The four lowest ¹S levels of Ar¹⁴⁺, by Lehmann's method

Ar¹⁴⁺ has four electrons around a clamped point nucleus of charge Z = 18. In the continuum, H = Σᵢ(pᵢ²/2 − 18/rᵢ) + Σᵢ<ⱼ 1/rᵢⱼ hartree. The sector ¹S has spin 0, L = 0 and even parity, with multiplets at E₁ ≤ E₂ ≤ …. Enclose E₁, E₂, E₃ and E₄.

Bounds and ranges are rounded outwards (lower ends down, upper ends up), with c and η rounded up. Gaps and the last table's ranges come from the printed numbers.

For a large nuclear charge Z, first-order perturbation theory gives:
order as Z → ∞ | configuration | energy | at Z = 18
1 | 94.9% 1s²2s² and 5.1% 1s²2p² | −(5/4)Z² + 1.5593Z | −376.93
2 | 94.9% 1s²2p² and 5.1% 1s²2s² | −(5/4)Z² + 1.7906Z | −372.77
3 | 96.4% 1s²2s3s and 3.6% 1s²2p3p | −(85/72)Z² + 1.3030Z | −359.05
4 | 96.4% 1s²2p3p and 3.6% 1s²2s3s | −(85/72)Z² + 1.4300Z | −356.76
5 | 98.8% 1s²2s4s and 1.2% 1s²2p4p | −(37/32)Z² + 1.1884Z | −353.23

Lehmann's method needs a proved count of the ¹S levels below some ρ. Bazley's inequality 1/r₁₂ ≥ P(P r₁₂ P)⁻¹P gives solvable Hamiltonians below H, where P projects on pairs from a set of hydrogenic and compact Slater-type orbitals. All omitted orbitals of each l are lowered to the first of them (marked ≥) and feel no repulsion, so the lowest state that uses one is infinitely degenerate, and caps every bound.
orbitals | states | cap (core + omitted orbitals) | E₁ ≥ | E₂ ≥ | E₃ ≥ | E₄ ≥ | E₅ ≥
no repulsion | – | – | −405 | −405 | −382.5 | −382.5 | −374.625
1s–4s, 2p–4p | 125 | ²S + ≥5s at −356.264 | −381.997 | −379.057 | −363.523 | −361.914 | −357.456
1s–4s, 2p–4p + 5 compact | 963 | ²S + ≥5s at −353.549 | −378.673 | −375.848 | −360.613 | −359.054 | −354.691
1s–5s, 2p–5p + 9 compact | 4413 | ²S + ≥6s at −351.354 | −378.326 | −375.286 | −360.280 | −358.590 | −354.352
1s–5s, 2p–5p + 25 compact | 55829 | ²S + ≥6s at −351.159 | −378.015 | −374.570 | −359.968 | −358.154 | −354.063

From above, 550 Gaussians exp(−Σ aᵢⱼ rᵢ·rⱼ), projected on ¹S, give E₁ ≤ −377.8122, E₂ ≤ −374.1705, E₃ ≤ −359.765 and E₄ ≤ −357.801. E₁ and E₂ are at least 3.2 apart; E₂ and E₃ are at least 14 apart; E₃ and E₄ are at least 1.6 apart; E₄ and E₅ are at least 3.7 apart. So exactly four levels lie below ρ = −354.063.

If (H − x)(H − ρ)/(H + c) is negative on a j-dimensional trial space, with H + c > 0, at least j levels lie between x and ρ. For normalized Ritz vectors ψᵢ with values Uᵢ, the inverse is needed only on Rᵢ = (H − Uᵢ)ψᵢ, and only from above (Goerisch). Split H into kinetic and potential energy, T + V. In this sector H ≥ −378.015, so a dilation gives 0.8T + V ≥ −378.015/0.8. Hence H + c ≥ 0.2(T + 40) for c = 481 ≥ 0.2 × 40 + 378.015/0.8. Heat kernels then give a matrix η ≥ ⟨Rᵢ,(T + 40)⁻¹Rⱼ⟩. As (ρ + c)/0.2 ≤ 635, level i loses about 635ηᵢᵢ/(ρ − Uᵢ) while that is well below the spacings. Otherwise a higher vector's loss can drag down the levels beneath it. The proved bounds solve the whole 4×4 problem, in ball arithmetic.
30 Gaussians (3.3 s): U = −377.161, −372.473, −359.056, −353.264. The last isn't below ρ, so this count gives no lower bound.
90 Gaussians (17 s):
  U₁ = −377.742, ‖R₁‖² = 6830, η₁₁ = 0.0672, proved E₁ ≥ −386.78
  U₂ = −373.995, ‖R₂‖² = 11400, η₂₂ = 0.135, proved E₂ ≥ −379.57
  U₃ = −359.657, ‖R₃‖² = 11400, η₃₃ = 0.0903, proved E₃ ≥ −377.9
  U₄ = −357.547, ‖R₄‖² = 12800, η₄₄ = 0.207, proved E₄ ≥ −368.8
250 Gaussians (120 s):
  U₁ = −377.806, ‖R₁‖² = 2940, η₁₁ = 0.00637, proved E₁ ≥ −377.978
  U₂ = −374.156, ‖R₂‖² = 3500, η₂₂ = 0.0150, proved E₂ ≥ −374.633
  U₃ = −359.756, ‖R₃‖² = 3020, η₃₃ = 0.0109, proved E₃ ≥ −361.64
  U₄ = −357.779, ‖R₄‖² = 3540, η₄₄ = 0.0226, proved E₄ ≥ −360.83
550 Gaussians (620 s):
  U₁ = −377.8122, ‖R₁‖² = 1380, loss ≈ 635 × 9.24×10⁻⁴/23.7 = 0.025, proved E₁ ≥ −377.8370
  U₂ = −374.1705, ‖R₂‖² = 1560, loss ≈ 635 × 0.00226/20.1 = 0.071, proved E₂ ≥ −374.2420
  U₃ = −359.765, ‖R₃‖² = 1310, loss ≈ 635 × 0.00149/5.70 = 0.17, proved E₃ ≥ −359.934
  U₄ = −357.801, ‖R₄‖² = 1810, loss ≈ 635 × 0.00367/3.74 = 0.62, proved E₄ ≥ −358.418

Lower bounds with 550 Gaussians, and gaps relative to binding energies of about 31.3, 27.7, 13.3 and 11.3:
method | E₁ | E₂ | E₃ | E₄
comparison Hamiltonian | −378.015 (0.65%) | −374.570 (1.4%) | −359.968 (1.5%) | −358.154 (3.1%)
Lehmann without the weight 1/(H + c) | −847 (1500%) | −590 (779%) | −452.3 (696%) | −432.1 (658%)
one vector, ρ = the next comparison level | −377.953 (0.45%) | −374.2669 (0.35%) | −360.329 (4.2%) | −358.421 (5.5%)
one vector, ρ = the bound just proved for the level above | −377.942 (0.41%) | −374.2697 (0.36%) | −360.439 (5.1%) | −358.421 (5.5%)
all four vectors together | −377.8370 (0.079%) | −374.2420 (0.26%) | −359.934 (1.3%) | −358.418 (5.5%)
For E₁, moving ρ from −374.570 to −354.063 by including the higher vectors narrows the gap by a factor of 5.7.

The ¹S continuum starts at the lowest ²S level of Ar¹⁵⁺, which a separate calculation puts in [−346.500, −346.498]. The best enclosures follow, with each binding energy also written as 112.5/ν². The last two columns are the trial states', and uncertified.
i | Eᵢ | Eᵢ − E₁ | binding | ν | ⟨Σrᵢ⟩ | repulsion
1 | [−377.8370, −377.8122] | 0 | [31.312, 31.339] | [1.89467, 1.89549] | 0.893 | 26.30
2 | [−374.2420, −374.1705] | [3.570, 3.667] | [27.670, 27.744] | [2.0136, 2.0164] | 0.813 | 29.41
3 | [−359.934, −359.765] | [17.87, 18.08] | [13.26, 13.44] | [2.893, 2.913] | 1.37 | 22.01
4 | [−358.154, −357.801] | [19.65, 20.04] | [11.30, 11.66] | [3.106, 3.156] | 1.31 | 23.64